The transverse-field Ising model on a polyhedron of 4 triangles and 12 quadrilaterals, at Γ = 1

With Pauli matrices on 16 sites, H = C − Γ Σ Xᵢ and C = Σ J ZᵢZⱼ over 30 bonds:
J = −1 on the path 1–2–…–16, 1–4, 1–14, 2–15, 3–5, 3–9, 4–13, 5–8, 6–12, 6–13, 7–11, 8–10, 9–15, 10–16, 12–16, 14–16
Bound the lowest energy E₀.

Bounds are rounded outwards (lower ones down, upper ones up), and the values g(b) are rounded down before they are summed. Errors come from the printed bounds.

C is least, −30, in 2 configurations, such as all up. So −30 − 16×1 = −46 ≤ E₀ ≤ −30. Give each site half of its bonds' energy, of size at most ½Σ|J|. Xᵢ anticommutes with that, so E₀ ≥ −4×√(1² + 1.5²) − 12×√(1² + 2²) ≥ −34.044.

No off-diagonal element is positive, so E₀ ≥ min Hψ/ψ over configurations, for any ψ > 0 (Barta). Take ψ = r^(C/2) with r = 0.653. If flipping site i raises C by 2bᵢ, then Hψ/ψ = Σ g(bᵢ) with g(b) = −b/2 − 0.653ᵇ, which is at least −2.182 at b = 4, −1.779 at 3, −1.427 at 2, −1.153 at 1, −1 at 0, −1.032 at −1, −1.346 at −2, −2.092 at −3, −3.5 at −4. The worst configuration at 8 of the 24 values of C:
C | configurations | down spins of the worst | Hψ/ψ
−30 | 2 | {} | 12g(4) + 4g(3) ≥ −33.3
−24 | 8 | {1} | 10g(4) + 2g(3) + 2g(2) + g(1) + g(−3) ≥ −31.477
−22 | 28 | {3} | 8g(4) + 3g(3) + 3g(2) + g(1) + g(−4) ≥ −31.727
−10 | 1892 | {1,5,7} | 6g(4) + 2g(2) + 2g(1) + 3g(0) + 2g(−3) + g(−4) ≥ −28.936
−2 | 8960 | {2,5,7,9} | 4g(4) + 2g(2) + 2g(1) + 2g(0) + 2g(−2) + 2g(−3) + 2g(−4) ≥ −29.764
0 | 10,048 | {5,7,10,12} | 2g(4) + 2g(3) + 4g(2) + g(0) + 2g(−2) + 2g(−3) + 3g(−4) ≥ −32.006
6 | 5496 | {1,5,7,10,12} | g(4) + 4g(2) + g(1) + 2g(0) + 2g(−2) + 3g(−3) + 3g(−4) ≥ −30.511
22 | 4 | {2,4,5,7,9,10,12,14} | 8g(−2) + 4g(−3) + 4g(−4) ≥ −33.136
The other 16 values of C give at least −31.914, so Barta's bound is E₀ ≥ −33.3.

The eigenvector certifies −32.17957 ≤ E₀ ≤ −32.17956. It has mean X ≈ 0.27, and weight ≈ 0.73 on the 2 minima of C. Optimized Barta and Rayleigh bounds, with sizes counted after symmetry, and errors from that upper end relative to the 2.17956 that it gains below −30:
  log ψ ∝ C (1 parameter, 0.1 s): −33.285 (51%) and −31.754 (20%)
  a weight per bond (5 parameters, 0.2 s): −33.028 (39%) and −31.769 (19%)
  + ZᵢZⱼ at distance 2 (13 parameters, 0.2 s): −32.409 (11%) and −32.096 (3.8%)
  + all ZᵢZⱼ (21 parameters, 0.2 s): −32.321 (6.5%) and −32.132 (2.2%)
  + any function of each bᵢ (26 parameters, 0.6 s): −32.204 (1.1%) and −32.1704 (0.42%)
Minimizing ⟨H⟩ subject only to ⟨O†O⟩ ≥ 0 needs no enumeration. It gives −32.436 (12%; 66 moments) with O spanned by 1 and single Paulis, −32.436 (12%; 173 moments) with bond ZZ too and −32.1885 (0.41%; 1345 moments, 3 s) with all bond strings.

The two simple lower bounds at other fields, each retuned:
Γ | anticommutation ≥ | r | Barta ≥ | E₀ ≤
0.25 | −30.27 | 0.44 | −30.20 | −30.13
3 | −56.69 | 0.8435 | −55.44 | −51.11
10 | −162.83 | 0.9504 | −162.25 | −160.77